A sum of squares for spinless fermions on a graph of five sites and seven bonds

The c are fermion operators, and n = c†c. There are N particles. Enclose the lowest eigenvalue E₀ of
  (a) H = −n₁n₂ − n₁n₃ − n₂n₃ − n₂n₄ − n₂n₅ − n₃n₄ − n₃n₅ − (2c†₁c₂ + 2c†₁c₃ + 2c†₂c₃ + 2c†₂c₄ + 2c†₂c₅ + 2c†₃c₄ + 2c†₃c₅ + h.c.); N = 2
  (b) H = n₁n₂ + n₁n₃ + n₂n₃ + n₂n₄ + n₂n₅ + n₃n₄ + n₃n₅ − (c†₁c₂ + c†₁c₃ + c†₂c₃ + c†₂c₄ + c†₂c₅ + c†₃c₄ + c†₃c₅ + h.c.); N = 3

Bounds are rounded outwards (lower ones down, upper ones up). Unless stated otherwise, percentages come from the rounded numbers as printed.

(a) The aim is to write the energy as a constant plus squares A†A, whose means cannot be negative. H is unchanged by complex conjugation and the site permutations (1 4 5), (1 4) and (2 3). Average the ground state over the group that these generate, and write ≃ between operators that then have equal means. Then H ≃ −24c†₁c₂ − 4c†₂c₃ − 6n₁n₂ − n₂n₃. Take
  A₁ = 5c₁ − 5c₂ − 2c₃ + 5c₄ + 5c₅ + 2n₃c₂
    A₁†A₁ = 25n₁ + 25n₂ + 4n₃ + 25n₄ + 25n₅ − 16n₂n₃ − (25c†₁c₂ + 10c†₁c₃ − 25c†₁c₄ − 25c†₁c₅ − 10c†₂c₃ + 25c†₂c₄ + 25c†₂c₅ + 10c†₃c₄ + 10c†₃c₅ − 25c†₄c₅ − 10n₃c†₁c₂ − 10n₃c†₂c₄ − 10n₃c†₂c₅ + h.c.) ≃ 75n₁ + 29n₂ − 210c†₁c₂ + 150c†₁c₄ + 20c†₂c₃ − 16n₂n₃ + 60n₂c†₁c₃
  A₂ = 5c†₁ + 8c†₂ + 9c†₃ + 5c†₄ + 5c†₅ + n₂c†₃ + n₃c†₂
    A₂†A₂ = 220 − 25n₁ − 45n₂ − 64n₃ − 25n₄ − 25n₅ − 36n₂n₃ − (40c†₁c₂ + 45c†₁c₃ + 25c†₁c₄ + 25c†₁c₅ + 90c†₂c₃ + 40c†₂c₄ + 40c†₂c₅ + 45c†₃c₄ + 45c†₃c₅ + 25c†₄c₅ + 5n₂c†₁c₃ + 5n₂c†₃c₄ + 5n₂c†₃c₅ + 5n₃c†₁c₂ + 5n₃c†₂c₄ + 5n₃c†₂c₅ + h.c.) ≃ 220 − 75n₁ − 109n₂ − 510c†₁c₂ − 150c†₁c₄ − 180c†₂c₃ − 36n₂n₃ − 60n₂c†₁c₃
  A₃ = 6n₃ − 5c†₃c₄ − 5n₃n₄
    A₃†A₃ = 36n₃ + 25n₄ − 60n₃n₄ − (30c†₃c₄ + h.c.) ≃ 25n₁ + 36n₂ − 60c†₁c₂ − 60n₁n₂
  (Σn − 2) ≃ −2 + 3n₁ + 2n₂, whose mean is 0
Let W = A₁†A₁ + A₂†A₂ + 4A₃†A₃ − 33(Σn − 2), and compare it with the energy term by term:
operator | coefficient in W | in 40H
c†₁c₂ | −210 − 510 + 4·(−60) = −960 | −960
c†₂c₃ | 20 − 180 = −160 | −160
n₁n₂ | 4·(−60) = −240 | −240
n₂n₃ | −16 − 36 = −52 | −40
n₁ | 75 − 75 + 4·25 − 33·3 = 1 | 0
c†₁c₄ | 150 − 150 = 0 | 0
n₂c†₁c₃ | 60 − 60 = 0 | 0
n₂ | 29 − 109 + 4·36 − 33·2 = −2 | 0
1 | 220 − 33·(−2) = 286 | 0
So 40H ≃ W − 286 − n₁ + 2n₂ + 12n₂n₃. As ⟨W⟩ ≥ 0 and products of n's have means in [0, 1] and the other terms in [−½, ½], E₀ ≥ (−286 − 1)/40 = −7.175.

For an upper bound, take the state (unnormalized; a ket lists its sites' occupations, and its own creation operators stand in the order of those sites):
  2|11000⟩ + 2|10100⟩ + 2|10010⟩ + 2|10001⟩ + |01010⟩ + |01001⟩ + |00110⟩ + |00101⟩ on sites 1, 2, 3, 4 and 5, with ⟨c†₁c₂⟩ = ⟨c†₁c₃⟩ = ⟨c†₂c₄⟩ = ⟨c†₂c₅⟩ = ⟨c†₃c₄⟩ = ⟨c†₃c₅⟩ = ⟨n₁n₂⟩ = ⟨n₁n₃⟩ = 1/5, ⟨c†₂c₃⟩ = 3/10, ⟨n₂n₃⟩ = 0, ⟨n₂n₄⟩ = ⟨n₂n₅⟩ = ⟨n₃n₄⟩ = ⟨n₃n₅⟩ = 1/20
This gives −24·(1/5) − 4·(3/10) = −6 from the hopping and −2·(1/5) − 4·(1/20) = −3/5 from the interaction. So ⟨H⟩ = −33/5 = −6.6.

Hence −7.175 ≤ E₀ ≤ −6.6, a gap of 9.6% of the energy that the trial state gains by hopping (6). Numerically (uncertified) E₀ ≈ −6.6235, so the lower bound has 96% of the slack. Of the unrounded lower bound's slack in the ground state, in shares rounded to add up, the squares in turn hold 6%, 3%, 86%, and the leftover terms 5%.

(b) Average as before. Then H ≃ −12c†₁c₂ − 2c†₂c₃ + 6n₁n₂ + n₂n₃. Take
  A₁ = 17c†₁ + 4c†₂ + 5c†₃ + 2c†₄ − 6n₂c†₁ + n₂c†₃ − 3n₃c†₁ + 2n₃c†₂
    A₁†A₁ = 334 − 289n₁ − 173n₂ − 98n₃ − 4n₄ + 168n₁n₂ + 93n₁n₃ + 5n₂n₃ − 36n₁n₂n₃ − (44c†₁c₂ + 70c†₁c₃ + 34c†₁c₄ + 36c†₂c₃ + 8c†₂c₄ + 10c†₃c₄ − 22n₂c†₁c₃ − 12n₂c†₁c₄ + 2n₂c†₃c₄ + 4n₃c†₁c₂ − 6n₃c†₁c₄ + 4n₃c†₂c₄ + h.c.) ≃ 334 − 293n₁ − 271n₂ − 264c†₁c₂ − 68c†₁c₄ − 72c†₂c₃ + 261n₁n₂ + 5n₂n₃ + 24n₂c†₁c₃ + 36n₂c†₁c₄ − 36n₁n₂n₃
  A₂ = 6n₂ − 2c†₂c₁ − 2c†₂c₄ − 3c†₂c₅ + 2c†₄c₃ − 3c†₅c₃ (a G condition, as squares of one-body operators are called)
    A₂†A₂ = 4n₁ + 36n₂ + 13n₃ + 4n₄ + 9n₅ − 4n₁n₂ − 4n₂n₄ − 9n₂n₅ − 4n₃n₄ − 9n₃n₅ − (12c†₁c₂ − 4c†₁c₄ − 6c†₁c₅ + 12c†₂c₄ + 18c†₂c₅ − 6c†₄c₅ + 4n₂c†₁c₄ + 6n₂c†₁c₅ − 12n₂c†₃c₄ + 18n₂c†₃c₅ + 6n₂c†₄c₅ − 6n₃c†₄c₅ + 4c†₁c†₄c₃c₂ − 6c†₁c†₅c₃c₂ − 12c†₂c†₃c₅c₄ + h.c.) ≃ 17n₁ + 49n₂ − 84c†₁c₂ + 32c†₁c₄ − 30n₁n₂ − 12n₂c†₁c₃ − 20n₂c†₁c₄
  (Σn − 3) ≃ −3 + 3n₁ + 2n₂, whose mean is 0
Let W = 2A₁†A₁ + 4A₂†A₂ + 173(Σn − 3):
operator | in W | in 72H
c†₁c₂ | 2·(−264) + 4·(−84) = −864 | −864
c†₂c₃ | 2·(−72) = −144 | −144
n₁n₂ | 2·261 + 4·(−30) = 402 | 432
n₂n₃ | 2·5 = 10 | 72
n₁ | 2·(−293) + 4·17 + 173·3 = 1 | 0
c†₁c₄ | 2·(−68) + 4·32 = −8 | 0
n₂ | 2·(−271) + 4·49 + 173·2 = 0 | 0
n₂c†₁c₃ | 2·24 + 4·(−12) = 0 | 0
n₂c†₁c₄ | 2·36 + 4·(−20) = −8 | 0
n₁n₂n₃ | 2·(−36) = −72 | 0
1 | 2·334 + 173·(−3) = 149 | 0
So 72H ≃ W − 149 − n₁ + 8c†₁c₄ + 30n₁n₂ + 62n₂n₃ + 8n₂c†₁c₄ + 72n₁n₂n₃. Thus E₀ ≥ (−149 − 1 − 4 − 4)/72 = −79/36 ≥ −2.1945.

For an upper bound, take the state:
  |11010⟩ − |11001⟩ + |10110⟩ − |10101⟩ − 3|10011⟩ − |01011⟩ − |00111⟩ on sites 1, 2, 3, 4 and 5, with ⟨c†₁c₂⟩ = ⟨c†₁c₃⟩ = ⟨c†₂c₃⟩ = ⟨c†₂c₄⟩ = ⟨c†₂c₅⟩ = ⟨c†₃c₄⟩ = ⟨c†₃c₅⟩ = 1/5, ⟨n₁n₂⟩ = ⟨n₁n₃⟩ = ⟨n₂n₄⟩ = ⟨n₂n₅⟩ = ⟨n₃n₄⟩ = ⟨n₃n₅⟩ = 2/15, ⟨n₂n₃⟩ = 0
This gives −14·(1/5) = −14/5 from the hopping and 6·(2/15) = 4/5 from the interaction. So ⟨H⟩ = −2.

Hence −2.1945 ≤ E₀ ≤ −2, a gap of 6.9% of the energy that the trial state gains by hopping (2.8). Numerically E₀ ≈ −2.0000, so the lower bound has all of the slack. The squares hold 2%, 23%, and the leftover terms 75%.